Josephson array at offset charge 1/2 on the breathing pyrochlore lattice: moment bootstrap

On the infinite breathing pyrochlore lattice (up and down tetrahedra share corners), each site has a phase θ and an integer charge n = −i∂/∂θ. A site has 3 up bonds and 3 down bonds. With ν = n − 1/2 and θ_ij = θ_i − θ_j,
H = ½ Σ ν_i² + (1/9) Σ_⟨ij⟩ ν_i ν_j − 0.2 Σ_up cos θ_ij − 0.1 Σ_down cos θ_ij.
Bound the ground-state energy per site, e.

Bounds and proved ranges are rounded outwards (lower ends down, upper ends up). Gaps come from the rounded bounds.

A first lower bound is an uncertainty relation. Let C + iS = 0.2 Σ_up exp i(θ − θ_j) + 0.1 Σ_down exp i(θ − θ_j) around a site, so that C² + S² ≤ 0.81. For A = ν − i(1.2)S, A†A ≥ 0 reads ν² ≥ 1.2C − 1.44S². Using 2ν_i ν_j ≥ −ν_i² − ν_j², a site's energy is at least (1/6)ν² − ½C ≥ 0.24C² − 0.3C − 0.1944, so e ≥ −0.28815. Using instead ν² ≥ 1/4 and C ≤ 0.9 gives −49/120.

Trial states give the upper bounds −0.0425 from a mean-field product with ⟨n⟩ = 0.50 and |⟨exp iθ⟩| = 0.70; −0.0614 from a product of clusters of 4 sites.

The bootstrap works with the moments of a large periodic lattice's ground state, which stays a ground state when averaged over the space group, complex conjugation, the global phase and (θ, ν) → (−θ, −ν). Let 1 be a neighbour of site 0 across an up bond and 2 be a neighbour across a down bond, and average over the choices. Products are Weyl-ordered. Then
e = ½⟨ν²⟩ + (1/6)⟨ν₀ν₁⟩ + (1/6)⟨ν₀ν₂⟩ − 0.3⟨cos(θ₀ − θ₁)⟩ − 0.15⟨cos(θ₀ − θ₂)⟩.
Minimizing this under constraints that the ground state obeys gives a lower bound. For any operators O, the matrix ⟨O†O′⟩ is positive (positivity), and ⟨[H, O]⟩ = 0 (stationarity). As no O can lower the energy, the matrix G(O, O′) = ½⟨O†[H, O′] + O′†[H, O]⟩ is positive too (stability). For example,
G(ν, ν) = 0.3⟨cos(θ₀ − θ₁)⟩ + 0.15⟨cos(θ₀ − θ₂)⟩
G(exp(iθ), exp(iθ)) = 1/2

The first rung is positivity for the operators 1, ν₀, and ν_j and exp ±iθ_0j for the 6 neighbours j of site 0. Later rungs add stationarity and stability, which grow with the moments in use, and these groups of operators (not counting any that the first rung has):
phases (25 operators): exp iθ within two steps
far (66 operators): ν and exp iθ_ij on bonds with an end within one step
two-step (66 operators): exp iθ_ik for two-step paths ijk that contain site 0
doubles (12 operators): exp 2iθ_ij on bonds at site 0
kicks (38 operators): exp iθ_i times 1, ν_i, ν_j or exp iθ_ij on the same bonds
currents (24 operators): ν_i exp ±iθ_ij there
integers: ⟨O†N(N − 1)O′⟩ is positive for phase factors O, as N = n₀ or n₀ + n_j is a whole number
Each dual certificate is checked in interval arithmetic. Its residual is controlled by a priori bounds from ⟨ν²⟩ ≤ 4.0, which holds because e is at most the energy of n = 0.

Each row keeps the earlier constraints. Where there was a choice, the first column shows the gap that each candidate would leave, and the best was taken. Gaps to −0.0614 are relative to the best trial state's gain over the state n = 0, which is 5/24 + 0.0614 ≈ 0.2697.
gap if added | added | moments | largest matrix | e ≥ | gap | seconds (other candidates excluded)
– | first rung | 15 | 20 | −0.1509 | 33% | 0.02
phases 33%, far 30%, two-step 28%, doubles 25%, kicks 20%, currents 20%, integers 33%, stationarity 33%, stability 33% | kicks | 53 | 38 | −0.1145 | 20% | 0.02
phases 19%, far 18%, two-step 19%, doubles 20%, currents 20%, integers 19%, stationarity 19%, stability 19% | far | 143 | 86 | −0.1103 | 18% | 0.1
phases 18%, two-step 18%, doubles 18%, currents 17%, integers 17%, stationarity 18%, stability 17% | currents | 187 | 110 | −0.1060 | 17% | 0.2
phases 16%, two-step 16%, doubles 15%, integers 11%, stationarity 16%, stability 16% | integers | 427 | 110 | −0.0909 | 11% | 0.3
phases 11%, two-step 10%, doubles 11%, stationarity 11%, stability 11% | two-step | 932 | 164 | −0.0887 | 10% | 1
phases 10%, doubles 9.6%, stationarity 10%, stability 10% | doubles | 1014 | 176 | −0.0873 | 9.6% | 2
phases 9.6%, stationarity 9.5%, stability 9.6% | stationarity | 1014 | 176 | −0.0871 | 9.5% | 2
phases 9.5%, stability 9.4% | stability | 2640 | 176 | −0.0868 | 9.4% | 27
– | phases | 2914 | 176 | −0.0868 | 9.4% | 28
The last rung has 133 stationarity equations. Its gap is 14% without currents, 13% without integers, 11% without far, 10% without two-step, 10% without doubles, 9.6% without stationarity, 9.5% without stability and still 9.4% without phases or without kicks.

Some optimal moments of the first and last rungs follow. They are uncertified, and quantities at an optimum use their unrounded values. Extremizing a moment on the last rung, with the energy held below the best trial state's, proves a range for it. A dash marks a first-rung moment that isn't in e, or a range that wasn't calculated.
moment | first rung | last rung | proved range
⟨ν²⟩ | 0.21 | 0.35 | 0.28 to 0.47
⟨cos(θ₀ − θ₁)⟩ | 0.55 | 0.55 | 0.40 to 0.62
⟨cos(θ₀ − θ₂)⟩ | 0.55 | 0.51 | 0.22 to 0.59
⟨ν₀ν₁⟩ | −0.036 | −0.068 | –
⟨cos(2θ₀ − 2θ₁)⟩ | – | 0.084 | –
In all, −0.0868 ≤ e ≤ −0.0614. Fitted to the last rung's moments, the operator A ≈ ν₀ − 0.29i Σ_up sin θ_0j − 0.2i Σ_down sin θ_0j + 0.12i Σ_up sin 2θ_0j + 0.092i Σ_down sin 2θ_0j has ⟨A†A⟩ = 0.0043 before rounding, against 0.35 for its first term alone, so its square is a nearly tight constraint.

With kicks, far, currents, integers and two-step added, at other Josephson couplings:
factor | e ≥ | trial state's e | ⟨ν²⟩
1/4 | 0.066 | 0.083 | 0.249 to 0.322
1/2 | 0.021 | 0.042 | 0.24 to 0.39
2 | −0.360 | −0.325 | 0.33 to 0.79
4 | −1.002 | −0.960 | 0.53 to 1.16